Is there a gap in a qubit chain with the moves 010 ↔ 100 and 011 ↔ 110?

Each site of an infinite chain has the states |0⟩, |1⟩, and H = Σhᵢ, where hᵢ acts on 3 consecutive sites as P₁ + P₂ + 2P₃, with orthogonal projectors on
P₁: |010⟩ − 3|100⟩
P₂: |011⟩ − 2|110⟩
P₃: |111⟩
Bound Δ, the infimum of the positive spectrum over all finite defects and domain walls between zero-energy states.

All bounds are rounded outwards (lower ones down, upper ones up). The percentage width comes from the printed bounds, as does the percentage after “at least”, which is rounded down.

The moves conserve the count N(1). Up to period 3, the repeating pattern on which no term acts is 0.

Upper bounds. H maps a finite defect in such patterns only to other shapes and positions of it, and any positive level among these is at least Δ (z is the Bloch phase per step, tried at ±1). A search of hundreds of defects for low levels gave this example:
- …000 1 000… only hops, in steps of 1. On it 10H = 10 − 3z − 3z⁻¹. At z = 1 this is 2/5.

On 4 sites, h₁+h₂ splits the strings on which it acts into connected classes:
0010 0100 1000: [[1,−3,0], [−3,10,−3], [0,−3,9]]/10, eigenvalues 0, 7/10, 13/10
0011 0110 1010 1100: [[2,−4,0,0], [−4,10,0,−4], [0,0,1,−3], [0,−4,−3,17]]/10, characteristic polynomial x(x − 1)(25x² − 50x + 3), eigenvalues 0, (5 − √22)/5, 1, (5 + √22)/5
0101 1001: [[1,−3], [−3,9]]/10, eigenvalues 0, 1
0111 1101: [[11,−2], [−2,4]]/5, characteristic polynomial 5x² − 15x + 8, eigenvalues (15 − √65)/10, (15 + √65)/10
1011 1110: [[1,−2], [−2,14]]/5, characteristic polynomial 5x² − 15x + 2, eigenvalues (15 − √185)/10, (15 + √185)/10
1111: 4

On 5 sites, h₁+h₂+h₃ has these classes:
00010 00100 01000 10000: [[1,−3,0,0], [−3,10,−3,0], [0,−3,10,−3], [0,0,−3,9]]/10, characteristic polynomial x(x − 1)(50x² − 100x + 41), eigenvalues 0, (10 − 3√2)/10, 1, (10 + 3√2)/10
00011 00110 01010 01100 10010 10100 11000: [[2,−4,0,0,0,0,0], [−4,10,0,−4,0,0,0], [0,0,2,−3,−3,0,0], [0,−4,−3,19,0,0,−4], [0,0,−3,0,10,−3,0], [0,0,0,0,−3,10,−3], [0,0,0,−4,0,−3,17]]/10, eigenvalues 0.00182, 0.0570, 0.714, 0.982, …
00101 01001 10001: [[1,−3,0], [−3,10,−3], [0,−3,9]]/10, eigenvalues 0, 7/10, 13/10
00111 01101 10101 11001: [[22,−4,0,0], [−4,10,0,−4], [0,0,1,−3], [0,−4,−3,17]]/10, characteristic polynomial 125x⁴ − 625x³ + 965x² − 445x + 16, eigenvalues 0.0392, 0.744, 1.87, 2.35
01011 01110 10011 10110 11010 11100: [[3,−4,−3,0,0,0], [−4,30,0,0,−4,0], [−3,0,11,−4,0,0], [0,0,−4,10,0,−4], [0,−4,0,0,9,−3], [0,0,0,−4,−3,37]]/10, eigenvalues 0.124, 0.685, 0.802, 1.47, …
01111 11011 11110: [[21,−2,0], [−2,5,−2], [0,−2,24]]/5, characteristic polynomial 25x³ − 250x² + 721x − 468, eigenvalues 0.910, 4.25, 4.84
10111 11101: [[11,−2], [−2,14]]/5, eigenvalues 2, 3
11111: 6

Lower bounds. Let εₘ be the least nonzero level of m consecutive terms with open ends. Terms more than 2 apart commute, so their products are ≥ 0, and ‖h‖ ≤ 2. Squaring the block and adding its translates, as Knabe did, then gives Δ ≥ (mεₘ − 2² × 2)/(m − 2), which no length below makes positive. More flexibly, a semidefinite program makes Σᵢⱼhᵢhⱼ/(m − |i − j|) − γΣhᵢ/m + Y⊗1 − 1⊗Y ≥ 0 on the block, where Y acts on the excited states of m − 1 terms, within each class of strings that they connect. Over all translates Y cancels and only distant products are missing, so H² ≥ γH and Δ ≥ γ.
m | largest matrix | εₘ ≥ | in the class of | unknowns in Y | γ | seconds
3 | 7 | 0.00182 | 00011 | 17 | fails (≈ −0.37) | 0.04
4 | 13 | 0.00203 | 000011 | 78 | 0.0839 | 0.09
5 | 24 | 0.00204 | 0000011 | 280 | 0.181 | 0.1
6 | 46 | 0.00204 | 00000011 | 1011 | 0.228 | 0.6
7 | 86 | 0.00204 | 000000011 | 3709 | 0.285 | 15
8 | 166 | 0.00204 | 0000000011 | – | not run | 0.1
9 | 314 | 0.00204 | 00000000011 | – | not run | 0.4

What mattered at m = 6. Each version of that inequality is limited by a worst block state (uncertified), whose products at distance 0, 1, … add up to about the best γ, in units of its energy. With Y = 0 it has ≈0, <1, 4, 43, 24, 29% of its energy on successive terms, whereas Y forces equal shares.
version | % of its energy in the leading parts of h | products by distance | γ
Y = 0 | P₁: 53, P₂: 47 | 1.000, −0.927, −0.308, 0.001, ≈0, ≈0 | none
no products beyond distance 2 | P₂: 50, P₁: 48, P₃: 2 | 1.0194, −0.6948, −0.2938 | 0.0307
full | P₂: 53, P₁: 44, P₃: 3 | 1.029, −0.759, −0.179, 0.069, 0.042, 0.027 | 0.228

So 0.285 ≤ Δ ≤ 2/5, a width of 29% of the upper bound. The level ε₉ ≤ 0.00205, with ≈0, ≈0, ≈0, ≈0, 1, 6, 53, 34, 6% of its energy on successive terms, lies at least 99% below Δ: the ends put it inside the bulk gap.